How strongly can an electron–hole liquid bind?

Electrons of charge −1 and mass 1 neutralize holes of charge 1 and mass 4, in three dimensions, with Coulomb forces, in Hartree units. Both are fermions, whose numbers of flavours (spins and valleys, electrons first) are (1, 2), (4, 1), (6, 2), (8, 1) or (8, 8). We bound e, the least energy per hole over all numbers of particles.

The ratios of lower to upper bounds come from the printed numbers, and are rounded up.

Freeze one species, and let the other, with ν flavours and density ρ, move among them. By the Lieb–Thirring inequality its kinetic energy is at least K∫ρ^(5/3), with K = 0.3(6π²/(1.456ν))^(2/3)/m, where the geometric mean mass m is 1 for electrons and 4 for holes. Each step is rounded to the safe side.

Baxter's inequality bounds the whole Coulomb energy by −pΣ1/Dᵢ, Dᵢ being a moving particle's distance to the nearest frozen one, and p = 3. Add and subtract μ for each moving particle. Minimizing over ρ, the well (p/r − μ)₊ around each frozen particle costs at most w/√μ, with w = (π²/2)(0.6/K)^(3/2)p³. So e ≥ −μ − w/√μ.

Flavours | (1, 2) | (4, 1) | (6, 2) | (8, 1) | (8, 8)
electrons move: K | 3.547 | 1.408 | 1.074 | 0.8869 | 0.8869
w | 9.270 | 37.07 | 55.64 | 74.14 | 74.14
best μ | 2.78 | 7.00 | 9.18 | 11.1 | 11.1
e ≥ | −8.34 | −21.1 | −27.6 | −33.4 | −33.4
holes move: K | 0.5587 | 0.8869 | 0.5587 | 0.8869 | 0.2217
w | 148.3 | 74.14 | 148.3 | 74.14 | 593.3
best μ | 17.6 | 11.1 | 17.6 | 11.1 | 44.5
e ≥ | −53.0 | −33.4 | −53.0 | −33.4 | −134

Thomas–Fermi theory keeps the screening. By Teller's theorem its molecules lie above their separate atoms. For an atom of charge z, any screened potential zχ(br)/r with χ(0) = 1 gives E ≥ −1.6π(0.6/K)^(3/2)z^(5/2)I/√b − z²bJ/2, with I = ∫χ^(5/2)dy/√y and J = ∫χ′²dy. The best b turns that into −cz^(7/3)/K.

χ(y) | I, a Beta function | J | c ≤
(1 − y)³, cut at 1 | B(1/2, 17/2) = 0.6169 | 9/5 | 2.329
(1 − y)⁸, cut at 1 | B(1/2, 21) = 0.3891 | 64/15 | 2.283
(1 + y)^(−1/2) | B(1/2, 3/4) = 2.396 | 1/8 | 2.365
(1 + y)^(−6) | B(1/2, 29/2) = 0.4695 | 36/13 | 2.241

By the Lieb–Oxford inequality, exchange and correlation gain at most 1.64∫ρ^(4/3). A share x of the kinetic energy caps that at 1.64²/(4xK) for each moving particle. So e ≥ −a/(1 − x) − s/x, which at best is −(√a + √s)², with the atoms' a = 2.241/K and s = 0.6724/K. Finally, split H = (T₁ + θV) + (T₂ + (1 − θ)V) to use both kinetic energies. Bounds −A and −B go with the coupling's square, so e ≥ −θ²A − (1 − θ)²B, or −AB/(A + B) at best.

Flavours | (1, 2) | (4, 1) | (6, 2) | (8, 1) | (8, 8)
electrons move: a | 0.6319 | 1.592 | 2.087 | 2.527 | 2.527
s | 0.1896 | 0.4776 | 0.6261 | 0.7582 | 0.7582
e ≥ | −1.52 | −3.82 | −5.00 | −6.06 | −6.06
holes move: a | 4.012 | 2.527 | 4.012 | 2.527 | 10.11
s | 1.204 | 0.7582 | 1.204 | 0.7582 | 3.033
e ≥ | −9.62 | −6.06 | −9.62 | −6.06 | −24.3
electrons' θ, by Teller | 0.86 | 0.61 | 0.66 | 0.50 | 0.80
e ≥, both, by Baxter | −7.21 | −13.0 | −18.2 | −16.7 | −26.8
e ≥, both, by Teller | −1.32 | −2.35 | −3.30 | −3.03 | −4.86

From above, distant excitons with a spherical 1s orbital and the direction-averaged reduced mass 0.8 give e ≤ −0.4000. Fermi seas at hole density n give tn^(2/3) − un^(1/3), or −u²/(4t) at best.

Flavours | (1, 2) | (4, 1) | (6, 2) | (8, 1) | (8, 8)
t, kinetic | 5.276 | 2.949 | 2.099 | 2.279 | 1.425
u, exchange | 1.669 | 1.516 | 1.250 | 1.395 | 0.9305
e ≤, seas | −0.131 | −0.194 | −0.186 | −0.213 | −0.151
best lower/best upper | 3.30 | 5.88 | 8.25 | 7.58 | 12.2

So the matter is stable, and its binding is known to within a factor that runs from 3.30 to 12.2.